Local energies of the spin-1 Ising AB₂ chain with a field along x

Each cell n ∈ ℤ has spins aₙ, bₙ and cₙ of length 1 (ħ = 1), and

H = Σₙ [−aᶻₙbᶻₙ − aᶻₙcᶻₙ − bᶻₙaᶻₙ₊₁ − cᶻₙaᶻₙ₊₁ − 2 (aˣₙ + bˣₙ + cˣₙ)].

Bound the ground-state energy per cell, e, by Barta's inequality with Jastrow functions.

Bounds are rounded outwards (lower ones down, upper ones and ⟨H⟩ up), but a fraction's decimal after ≈ is rounded to the nearest. Gaps come from the printed bounds.

No off-diagonal element in the z basis is positive. The ground state is then nonnegative, so for any ψ > 0, e is an average of the local energy Hψ/ψ per cell over configurations, and at least its minimum. For spins of length s and z component m, put ψ = φ Π √binomial(2s, s + m). A step from m to m ± 1 then contributes s ∓ m in place of a square root. A pattern lists the sites in the order a₁, b₁, c₁, a₂, … and repeats. In patterns, +, 0 and − are m = 1, 0 and −1.

For φ = 1 the local energy is −10 on +++, −8 on ++0, −6 on ++− and −4 on +0−, and a search of all patterns finds nothing lower than −10.

For φ = Πₙ u^((aᶻₙ)² + (bᶻₙ)² + (cᶻₙ)²), lowering aᶻₙ multiplies φ by u^(−2aᶻₙ + 1); lowering bᶻₙ, by u^(−2bᶻₙ + 1); lowering cᶻₙ, by u^(−2cᶻₙ + 1) (with the values before the move).

pattern | local energy | at u = 7/5
+++ | −4 − 6u⁻¹ | −8.2857
++0 | −2 − 4u⁻¹ − 2u | −7.6571
++− | −6u⁻¹ | −4.2857
+00 | −2u⁻¹ − 4u | −7.0286
000 | −6u | −8.4000

Each piece of the local energy depends on at most three consecutive spins, so a configuration is a path through overlapping words, and the lowest is a cycle. The table shows a few, including the lowest from a search of them all, the pattern 000, so e ≥ −8.4.

For φ = Πₙ u^((aᶻₙ)² + (bᶻₙ)² + (cᶻₙ)²) v^(aᶻₙbᶻₙ + bᶻₙcᶻₙ + cᶻₙaᶻₙ₊₁), lowering aᶻₙ multiplies φ by u^(−2aᶻₙ + 1) v^(−cᶻₙ₋₁ − bᶻₙ); lowering bᶻₙ, by u^(−2bᶻₙ + 1) v^(−aᶻₙ − cᶻₙ); lowering cᶻₙ, by u^(−2cᶻₙ + 1) v^(−bᶻₙ − aᶻₙ₊₁).

pattern | local energy | at u = 11/9, v = 6/5
+++ | −4 − 6u⁻¹v⁻² | −7.4091
++0 | −2 − 4u⁻¹v⁻¹ − uv⁻² − uv² | −7.3360
++− | −4u⁻¹ − 2u⁻¹v² | −5.6291
+00 | −2(u⁻¹ + uv⁻¹ + uv) | −6.6067
+0+0+0 | −1 − 3u⁻¹ − 1.5(uv⁻² + uv²) | −7.3677

With words of three spins, the search finds no cycle below the pattern +++, so e ≥ −163/22 ≈ −7.4091.

A matrix-product state of bond dimension 32 gives e ≤ −6.396. Each row below optimizes one factor for every product of z components of its type and of even degree. Distances count places in the order above. The factors printed above were simplified, so a row of the same type can do better. A gap is the distance to −6.396 as a fraction of |e| ≈ 6.396.

products | factors | e ≥ | gap | some lowest patterns | ⟨H⟩ in ψ | time
one site | 3 | −8.325 | 30% | +++, 000 | −5.692 | 0.01 s
pairs, distance ≤ 1 | 6 | −7.380 | 15% | +++, +0+0+0, 0−0−0− | −6.054 | 0.01 s
pairs, distance ≤ 2 | 9 | −6.755 | 5.6% | +++, +0+, 0++ | −6.314 | 0.04 s
pairs, distance ≤ 3 | 12 | −6.673 | 4.3% | +0+, −−0, +0+0+0 | −6.353 | 0.1 s
pairs, distance ≤ 4 | 15 | −6.604 | 3.3% | ++++00, ++0++0+0++0+, ++0+0++0+0+0 | not computed | 1 s
degree ≤ 4, distance ≤ 1 | 9 | −7.355 | 15% | +++, 000, +0+0+0 | −6.053 | 0.03 s
degree ≤ 4, distance ≤ 2 | 24 | −6.650 | 4.0% | +++, ++0, ++− | −6.343 | 0.2 s

So local energies and that state give −6.604 ≤ e ≤ −6.396. The lower bound comes from the optimized factors of the row “pairs, distance ≤ 4”, by a separate certificate that is not printed. For comparison, locally translation-invariant density matrices on four spins give e ≥ −6.521 (0.07 s), a gap of 0.125, which is 1.7 times narrower than the 0.208 of local energies. Altogether, with those density matrices, −6.521 ≤ e ≤ −6.396.